BH₃⁷⁺ as an irregular cluster: a lower bound from the local energy, built term by term

An electron moves around these fixed nuclei, with positions (x, y, z) in bohr:
  1: charge 5 at (0, 0, 0)
  2: charge 1 at (0.33, 0.26, 0.11)
  3: charge 1 at (−0.36, 0, 0.14)
  4: charge 1 at (0.43, −0.18, 0.12)
E is the ground-state energy. In atomic units, without the constant repulsion between the nuclei, H = −∇²/2 + V, where V is the sum over the nuclei of −(charge)/(distance from the nucleus). Write Δ for ∇².
A variational calculation with many Gaussians gives E ≈ −19.283 (computed). The task is to prove a lower bound without a basis set.

Terms that are alike share a coefficient, and are written as sums:
  Σ is over all the nuclei
  Σ_A is over nucleus 1
  Σ_B is over nucleus 2
  Σ_C is over nucleus 3
  Σ_D is over nucleus 4
  Σ_K is over the pair (1, 3), 0.39 apart
  Σ_L is over the pair (1, 2), 0.43 apart
  Σ_M is over the pair (2, 4), 0.45 apart
  Σ_N is over the pair (1, 4), 0.48 apart
  Σ_T is over the triple (1, 2, 4)
Inside a sum, a, b and d are the electron's distances from the first, second and third nucleus. So |∇a| = 1 and Δa = 2/a, and c = ∇a·∇b is the cosine of the angle between the directions to the two nuclei. Also r² = x² + y² + z².

The local energy of φ = exp(−S) is
  W = Hφ/φ = V + ΔS/2 − |∇S|²/2.
For any state ψ, integration by parts gives ⟨ψ|H − W|ψ⟩ = ∫|∇ψ − ψ∇φ/φ|²/2 ≥ 0, so E ≥ inf W (Barta's inequality). Here S must be finite inside the region. It may have cusps, but no kink across a surface, which would add a delta function to W. W is concave in the coefficients of S, so optimizing them is a convex problem with one constraint for each configuration, and only a few constraints are active. Adding a multiple of f to S changes W at the rate Δf/2 − ∇S·∇f. It can raise the best bound by at most its coefficient times the sum of these rates, weighted by the active constraints' Lagrange multipliers. Limits are for ε → 0⁺. Where W diverges, the constraint is that its leading coefficient is not negative, and the rates are those of that coefficient. The rates use the printed coefficients. Multipliers and optimized values are only computed. The multipliers add up to 1, apart from those where W diverges, and negligible ones are left out. “Proved” means that W ≥ the bound was verified for all configurations by interval arithmetic on boxes, with 1/r as a coordinate far away, and with each pole bounded through its coefficient. Proved bounds are rounded down, and the gaps and their percentages come from the bounds and E as printed.

Start with S = α Σ_A(a) + β Σ_B(a) + γ Σ_C(a) + δ Σ_D(a), a product of orbitals on all the nuclei. W's poles at the nuclei must not be negative, so α ≥ 5, β ≥ 1, γ ≥ 1 and δ ≥ 1. But far away all the ∇a are parallel, so |∇S|² tends to at least 64, and the best bound is only −32. S needs each cusp only near its own nucleus.

Each new term comes from a scan of simple ones, with additive constants sized from the variational calculation. Every candidate in turn is added, with all the coefficients roughly optimized, and one is picked by how close its bound comes to the computed E, with a penalty for a long formula. The other candidates shown are sampled afterwards, favouring those that gain, but leaving out any that beat it or nearly tie. Pairs of the candidates shown are tried too, though some may be skipped. A pair is kept only if it looks clearly better than those tried that include the term picked and have no tiny coefficient. The search also tries dropping a term that it added earlier. These tries are reported only when they are adopted.

Round 1. About 410 candidates are tried for a term ηf, including these:
  f = Σ_N(1/(0.05 + ab)), Δf = Σ_N(−2a/(b(0.05 + ab)²) − 2b/(a(0.05 + ab)²) − 2c/(0.05 + ab)² + 2a²/(0.05 + ab)³ + 2b²/(0.05 + ab)³ + 4abc/(0.05 + ab)³).
  f = ln(5 Σ_A(exp(−4a)) + Σ_B(exp(−4a)) + Σ_C(exp(−4a)) + Σ_D(exp(−4a))).
  f = Σ_N(1/(0.2 + ab)), Δf = Σ_N(−2a/(b(0.2 + ab)²) − 2b/(a(0.2 + ab)²) − 2c/(0.2 + ab)² + 2a²/(0.2 + ab)³ + 2b²/(0.2 + ab)³ + 4abc/(0.2 + ab)³).
  f = ln(Σ_A(exp(−10a)) + Σ_B(exp(−10a)) + 0.2 Σ_C(exp(−10a)) + Σ_D(exp(−10a))).
  f = Σ_A(ln(1 + a)), Δf = Σ_A(2/(a(1 + a)) − 1/(1 + a)²).
  f = ln(Σ_A(exp(−5a)) + Σ_B(exp(−5a)) + 0.5 Σ_C(exp(−5a)) + Σ_D(exp(−5a))).
With all the coefficients optimized again:
  f | best η | bound
  Σ_N(1/(0.05 + ab)) | −0.0080 | −26.74
  ln(5 Σ_A(exp(−4a)) + Σ_B(exp(−4a)) + Σ_C(exp(−4a)) + Σ_D(exp(−4a))) | −0.49 | −19.65
  Σ_N(1/(0.2 + ab)) | −0.20 | −24.77
  ln(Σ_A(exp(−10a)) + Σ_B(exp(−10a)) + 0.2 Σ_C(exp(−10a)) + Σ_D(exp(−10a))) | −0.12 | −21.05
  Σ_A(ln(1 + a)) | 4.0 | −24.73
  ln(Σ_A(exp(−5a)) + Σ_B(exp(−5a)) + 0.5 Σ_C(exp(−5a)) + Σ_D(exp(−5a))) | −0.23 | −20.02
Keep ln(5 Σ_A(exp(−4a)) + Σ_B(exp(−4a)) + Σ_C(exp(−4a)) + Σ_D(exp(−4a))), so that S = α Σ_A(a) + β Σ_B(a) + γ Σ_C(a) + δ Σ_D(a) + η ln(5 Σ_A(exp(−4a)) + Σ_B(exp(−4a)) + Σ_C(exp(−4a)) + Σ_D(exp(−4a))).
With η = −0.49, δ = 0.14, γ = 0.18, β = 0.15 and α = 3.28, E ≥ −19.67 is proved, which leaves a gap of 0.39 to the computed E.
At the optimum, the active constraints are:
  (1) (−0.072, −0.028, −0.115), 0.14 from nucleus 1: multiplier 0.5
  (2) (0.1, 0.04, 0.26), 0.28 from nucleus 1: multiplier 0.33
  (3) (0.43, 0.08, 0.14), 0.21 from nucleus 2: multiplier 0.17

Round 2. About 390 candidates are tried for a term ζf, including these:
  f = Σ_L(a/(1 + b)), Δf = Σ_L(2/(a(1 + b)) − 2a/(b(1 + b)²) − 2c/(1 + b)² + 2a/(1 + b)³).
  f = y/(0.2 + r²)², Δf = 24r²y/(0.2 + r²)⁴ − 20y/(0.2 + r²)³.
  f = Σ_K(a/(a + b)), Δf = Σ_K(2/(a(a + b)) − 2(2 + c)/(a + b)² − 2a/(b(a + b)²) + 4a(1 + c)/(a + b)³).
  f = ln(Σ(a)), for which, with m for the sum, ∇m = Σ((1)∇a), Δm = Σ(2/a) and Δf = Δm/m − |∇m|²/m².
With all the coefficients optimized again:
  f | rates at (1), (2), (3) | weighted sum | best ζ | bound
  Σ_L(a/(1 + b)) | 1.0, −1.3, −3.1 | −0.46 | −0.41 | −19.53
  y/(0.2 + r²)² | 39, −9.9, 1.4 | 16 | no gain (meaning under about 1% of what is left to gain)
  Σ_K(a/(a + b)) | −0.20, −1.6, −0.69 | −0.75 | −0.033 | −19.64
  ln(Σ(a)) | −2.2, 0.42, −0.99 | −1.1 | −0.19 | −19.48
Keep ln(Σ(a)), so that S = α Σ_A(a) + β Σ_B(a) + γ Σ_C(a) + δ Σ_D(a) + η ln(5 Σ_A(exp(−4a)) + Σ_B(exp(−4a)) + Σ_C(exp(−4a)) + Σ_D(exp(−4a))) + ζ ln(Σ(a)).
With ζ = −0.2, η = −0.45, δ = 0.27, γ = 0.29, β = 0.3 and α = 3.53, E ≥ −19.5 is proved, which leaves a gap of 0.22.
At the optimum, the active constraints are:
  (1) (−0.201, −0.045, −0.154), 0.26 from nucleus 1: multiplier 0.47
  (2) (0.21, 0.04, 0.13), 0.25 from nuclei 1 and 2: multiplier 0.33
  (3) (0.58, 0.14, 0.17), 0.28 from nucleus 2: multiplier 0.1
  (4) (−0.03, −0.01, −0.04), 0.051 from nucleus 1: multiplier 0.1

Round 3. About 390 candidates are tried for a term κf, including these:
  f = Σ_M((a − b)²), Δf = Σ_M(12 − 4a/b − 4b/a − 4c).
  f = Σ_M(ln(0.05 + (a − b)²)), Δf = Σ_M(4(a − b)/(a(0.05 + (a − b)²)) − 4(a − b)/(b(0.05 + (a − b)²)) + 4(1 − c)/(0.05 + (a − b)²) + 8(a − b)²(c − 1)/(0.05 + (a − b)²)²).
  f = Σ_M((a − b)⁴), Δf = Σ_M(8(a − b)³/a − 8(a − b)³/b + 24(1 − c)(a − b)²).
  f = ln(2 Σ_A(exp(−10a)) + Σ_B(exp(−10a)) + Σ_C(exp(−10a)) + Σ_D(exp(−10a))).
  f = Σ_T(ln(a² + b² + d²)).
  f = Σ_N((a − b)⁴), Δf = Σ_N(8(a − b)³/a − 8(a − b)³/b + 24(1 − c)(a − b)²).
  f = ln(Σ_A(exp(−2.5a)) + Σ_B(exp(−2.5a)) + Σ_C(exp(−2.5a)) + 0.03 Σ_D(exp(−2.5a))).
With all the coefficients optimized again:
  f | rates at (1), (2), (3), (4) | weighted sum | best κ | bound
  Σ_M((a − b)²) | 0.44, 2.5, 2.0, 0.86 | 1.3 | 0.062 | −19.415
  Σ_M(ln(0.05 + (a − b)²)) | 8.3, 40, 29, 16 | 22 | 0.0036 | −19.436
  Σ_M((a − b)⁴) | 0.0031, 0.054, 0.063, 0.0086 | 0.026 | 0.12 | −19.481
  ln(2 Σ_A(exp(−10a)) + Σ_B(exp(−10a)) + Σ_C(exp(−10a)) + Σ_D(exp(−10a))) | 22, 20, 29, −140 | 5.8 | 0.0082 | −19.443
  Σ_T(ln(a² + b² + d²)) | −12, 39, −11, −5.7 | 5.6 | 0.0058 | −19.460
  Σ_N((a − b)⁴) | −0.42, 0.071, 0.071, −5.7 | −0.74 | −0.048 | −19.465
  ln(Σ_A(exp(−2.5a)) + Σ_B(exp(−2.5a)) + Σ_C(exp(−2.5a)) + 0.03 Σ_D(exp(−2.5a))) | 2.9, −2.5, 5.3, −19 | −0.83 | −0.050 | −19.471
Keep Σ_M((a − b)²), so that S = α Σ_A(a) + β Σ_B(a) + γ Σ_C(a) + δ Σ_D(a) + η ln(5 Σ_A(exp(−4a)) + Σ_B(exp(−4a)) + Σ_C(exp(−4a)) + Σ_D(exp(−4a))) + ζ ln(Σ(a)) + κ Σ_M((a − b)²).
With κ = 0.06, ζ = −0.19, η = −0.46, δ = 0.252, γ = 0.298, β = 0.294 and α = 3.485, E ≥ −19.419 is proved, which leaves a gap of 0.14.
At the optimum, the active constraints are:
  (1) (−0.2, −0.17, −0.15), 0.30 from nucleus 1: multiplier 0.5
  (2) (0.18, −0.03, 0.13), 0.22 from nucleus 1: multiplier 0.23
  (3) (0.05, 0.19, 0.13), 0.24 from nucleus 1: multiplier 0.17
  (4) (−0.02, −0.03, −0.05), 0.062 from nucleus 1: multiplier 0.1
  (5) (0.33 + ε, 0.26, 0.11), on nucleus 2: εW → β − 1.91η + 0.616ζ − 0.903κ − 1 (to three digits), multiplier 0.41

Round 4. About 390 candidates are tried for a term νf, including these:
  f = x/√(0.2 + r²), Δf = 3r²x/((0.2 + r²)²√(0.2 + r²)) − 5x/((0.2 + r²)√(0.2 + r²)).
  f = ln(1.5 Σ_A(exp(−10a)) + Σ_B(exp(−10a)) + Σ_C(exp(−10a)) + Σ_D(exp(−10a))).
  f = Σ_L(ln(0.05 + (a − b)²)), Δf = Σ_L(4(a − b)/(a(0.05 + (a − b)²)) − 4(a − b)/(b(0.05 + (a − b)²)) + 4(1 − c)/(0.05 + (a − b)²) + 8(a − b)²(c − 1)/(0.05 + (a − b)²)²).
  f = Σ_A(ln(1 + a)).
  f = Σ_M(1/(0.2 + ab)), Δf = Σ_M(−2a/(b(0.2 + ab)²) − 2b/(a(0.2 + ab)²) − 2c/(0.2 + ab)² + 2a²/(0.2 + ab)³ + 2b²/(0.2 + ab)³ + 4abc/(0.2 + ab)³).
  f = Σ_M(1/(0.05 + ab)), Δf = Σ_M(−2a/(b(0.05 + ab)²) − 2b/(a(0.05 + ab)²) − 2c/(0.05 + ab)² + 2a²/(0.05 + ab)³ + 2b²/(0.05 + ab)³ + 4abc/(0.05 + ab)³).
With all the coefficients optimized again:
  f | rates at (1), (2), (3), (4), (5) | weighted sum | best ν | bound
  x/√(0.2 + r²) | 6.8, −8.9, −1.9, 4.3, 0 | 1.5 | 0.017 | −19.398
  ln(1.5 Σ_A(exp(−10a)) + Σ_B(exp(−10a)) + Σ_C(exp(−10a)) + Σ_D(exp(−10a))) | 28, 20, 21, −100, −9.7 | 8.2 | 0.0050 | −19.392
  Σ_L(ln(0.05 + (a − b)²)) | −6.8, 40, 57, −49, −3.6 | 9.1 | 0.0015 | −19.408
  Σ_A(ln(1 + a)) | −2.0, −0.45, −0.85, 9.9, 0 | −0.26 | −0.052 | −19.411
  Σ_M(1/(0.2 + ab)) | 13, −31, −12, 12, −11 | −6.0 | −0.0019 | −19.407
  Σ_M(1/(0.05 + ab)) | 24, −97, −11, 38, −180 | −82 | −0.00033 | −19.406
Keep ln(1.5 Σ_A(exp(−10a)) + Σ_B(exp(−10a)) + Σ_C(exp(−10a)) + Σ_D(exp(−10a))), so that S = α Σ_A(a) + β Σ_B(a) + γ Σ_C(a) + δ Σ_D(a) + η ln(5 Σ_A(exp(−4a)) + Σ_B(exp(−4a)) + Σ_C(exp(−4a)) + Σ_D(exp(−4a))) + ζ ln(Σ(a)) + κ Σ_M((a − b)²) + ν ln(1.5 Σ_A(exp(−10a)) + Σ_B(exp(−10a)) + Σ_C(exp(−10a)) + Σ_D(exp(−10a))).
With ν = 0.005, κ = 0.06, ζ = −0.19, η = −0.49, δ = 0.246, γ = 0.29, β = 0.286 and α = 3.431, E ≥ −19.396 is proved, which leaves a gap of 0.11.
At the optimum, the active constraints are:
  (1) (−0.066, −0.102, −0.086), 0.15 from nucleus 1: multiplier 0.48
  (2) (−0.4, −0.21, −0.23), 0.43 from nucleus 3: multiplier 0.19
  (3) (0.17, 0.16, 0.13), 0.19 from nucleus 2: multiplier 0.18
  (4) (0.13, −0.04, 0.14), 0.20 from nucleus 1: multiplier 0.15
  (5) (0.33 + ε, 0.26, 0.11), on nucleus 2: εW → β − 1.91η + 0.616ζ − 0.903κ − 9.7ν − 1 (to three digits), multiplier 0.3

Round 5. About 380 candidates are tried for a term τf, including these:
  f = Σ_M((a − b)³), Δf = Σ_M(−6a²/b + 30a + 6b²/a − 30b − 12ac + 12bc).
  f = Σ_D(a²/(0.1 + a)), Δf = Σ_D(6/(0.1 + a) − 6a/(0.1 + a)² + 2a²/(0.1 + a)³).
  f = Σ_K(ln(a² + b²)), Δf = Σ_K(12/(a² + b²) − 4a²/(a² + b²)² − 4b²/(a² + b²)² − 8abc/(a² + b²)²).
  f = Σ_K(ln(a + b)), Δf = Σ_K(2/(a(a + b)) + 2/(b(a + b)) − 2(1 + c)/(a + b)²).
  f = Σ_K((a − b)³), Δf = Σ_K(−6a²/b + 30a + 6b²/a − 30b − 12ac + 12bc).
  f = x/√(0.2 + r²).
  f = Σ_D(a²/(0.3 + a)), Δf = Σ_D(6/(0.3 + a) − 6a/(0.3 + a)² + 2a²/(0.3 + a)³).
With all the coefficients optimized again:
  f | rates at (1), (2), (3), (4), (5) | weighted sum | best τ | bound
  Σ_M((a − b)³) | 0.050, 0.021, −0.083, 0.15, 0.61 | 0.22 | 0.013 | −19.391
  Σ_D(a²/(0.1 + a)) | −0.908, −3.97, 1.64, 5.81, 0 | −0.023 | no gain
  Σ_K(ln(a² + b²)) | 7.9, −15, −8.6, −6.5, 0 | −1.6 | −0.0021 | −19.391
  Σ_K(ln(a + b)) | 1.3, −7.7, −5.3, −4.5, 0 | −2.5 | −0.0066 | −19.381
  Σ_K((a − b)³) | −1.2, 0.12, −0.21, −0.19, 0 | −0.62 | −0.021 | −19.385
  x/√(0.2 + r²) | 5.9, 4.7, −6.1, −7.7, 0 | 1.5 | 0.018 | −19.373
  Σ_D(a²/(0.3 + a)) | −0.696, −3.71, 1.58, 5.01, 0 | −0.0031 | no gain
Keep x/√(0.2 + r²), so that S = α Σ_A(a) + β Σ_B(a) + γ Σ_C(a) + δ Σ_D(a) + η ln(5 Σ_A(exp(−4a)) + Σ_B(exp(−4a)) + Σ_C(exp(−4a)) + Σ_D(exp(−4a))) + ζ ln(Σ(a)) + κ Σ_M((a − b)²) + ν ln(1.5 Σ_A(exp(−10a)) + Σ_B(exp(−10a)) + Σ_C(exp(−10a)) + Σ_D(exp(−10a))) + τx/√(0.2 + r²).
With τ = 0.02, ν = 0.006, κ = 0.06, ζ = −0.19, η = −0.49, δ = 0.263, γ = 0.266, β = 0.297 and α = 3.44, E ≥ −19.376 is proved, which leaves a gap of 0.093.

In all, S = 3.44 Σ_A(a) + 0.297 Σ_B(a) + 0.266 Σ_C(a) + 0.263 Σ_D(a) − 0.49 ln(5 Σ_A(exp(−4a)) + Σ_B(exp(−4a)) + Σ_C(exp(−4a)) + Σ_D(exp(−4a))) − 0.19 ln(Σ(a)) + 0.06 Σ_M((a − b)²) + 0.006 ln(1.5 Σ_A(exp(−10a)) + Σ_B(exp(−10a)) + Σ_C(exp(−10a)) + Σ_D(exp(−10a))) + 0.02x/√(0.2 + r²)
gives E ≥ −19.376. The gap is 0.48% of the binding energy, −E.